Proving the ground-state spin of a dimer of face-sharing t₂g ions with four electrons as the crystal field varies

The cluster has six orbitals and four electrons, with model parameters in eV:
- ion A: orbitals a, e and e′ at ε = 0, with e and e′ raised by 0.5; U = 4, J = 0.8
- ion B: orbitals a, e and e′ at ε = −2, with e and e′ raised by 0.5; U = 4, J = 0.8
Each atom has Σ εᵢnᵢ + U Σ nᵢ↑nᵢ↓, plus Kanamori's (U − 5J/2)nᵢnⱼ − 2J Sᵢ·Sⱼ + J(c†ᵢ↑c†ᵢ↓cⱼ↓cⱼ↑ + h.c.) for each pair of its orbitals. The hopping −t Σσ (c†ᵢσ cⱼσ + h.c.) has t = 1 for A(a)–B(a); t = −0.25 for A(e)–B(e) and A(e′)–B(e′).

Let H(λ) be this Hamiltonian with λ eV added to the levels of A(e′) and B(e′). E(S) is the finite model's lowest energy with four electrons and total spin S. Which spin is lowest at each point of 0 ≤ λ ≤ 1?

Lower bounds are rounded down (after a tiny safety margin that can shift even round values), intervals where the spin is proved are rounded inwards, and those that contain a crossing outwards. Percentages come from the printed intervals.

Values on a grid prove nothing in between, but each E is a minimum of functions linear in λ, and so is concave. It therefore lies above the chord through any two lower bounds, between their points, and below the straight line ⟨H(λ)⟩ of any one trial state, whose slope is that state's occupation of the raised orbitals. The lower bounds below come from verified Cholesky factorizations (the numbers of multiplets are 105 for S = 0 and 105 for S = 1; 0.1 s in all), and the lines from the lowest state at each point, rounded upwards.

λ | E(0) ≥ | line above E(0) | E(1) ≥ | line above E(1) | other spins ≥
0 | −0.5672 | −0.5671 + 1.0042λ | −0.9964 | −0.9963 + 1.0051λ | −0.5730
0.444 | −0.5488 | −0.5524 + 0.0085λ | −0.5506 | −0.996 + 1.0036λ | −0.1290
0.6 | −0.5475 | −0.5518 + 0.0072λ | −0.3940 | −0.9958 + 1.0032λ | 0.0270
1 | −0.5451 | −0.5502 + 0.0053λ | −0.3716 | −0.3756 + 0.0042λ | 0.1999

Between λ = 0.6 and 0.444, the chord under E(1) minus the line −0.5518 + 0.0072λ above E(0) goes from 0.15348 to −0.0019968, which gives S = 0 from 0.6 down to 0.447. The points were chosen one at a time, each near the middle of a long stretch that was still open. Using every interval's chords and the lines from its two ends, they decide this much:

point added | proved | share of the range left open
0 and 1 | S = 1 on (0, 0.43); S = 0 on (0.73, 1) | 30%
0.6 | S = 1 on (0, 0.4416); S = 0 on (0.4461, 1) | 0.45%
0.444 | S = 1 on (0, 0.4456); S = 0 on (0.446, 1) | 0.040%

The triplet and the singlet cross somewhere in 0.4456 ≤ λ ≤ 0.4460. At λ = 0.444 their lines' slopes are 1.0036 and 0.0085, so raising λ favours the singlet.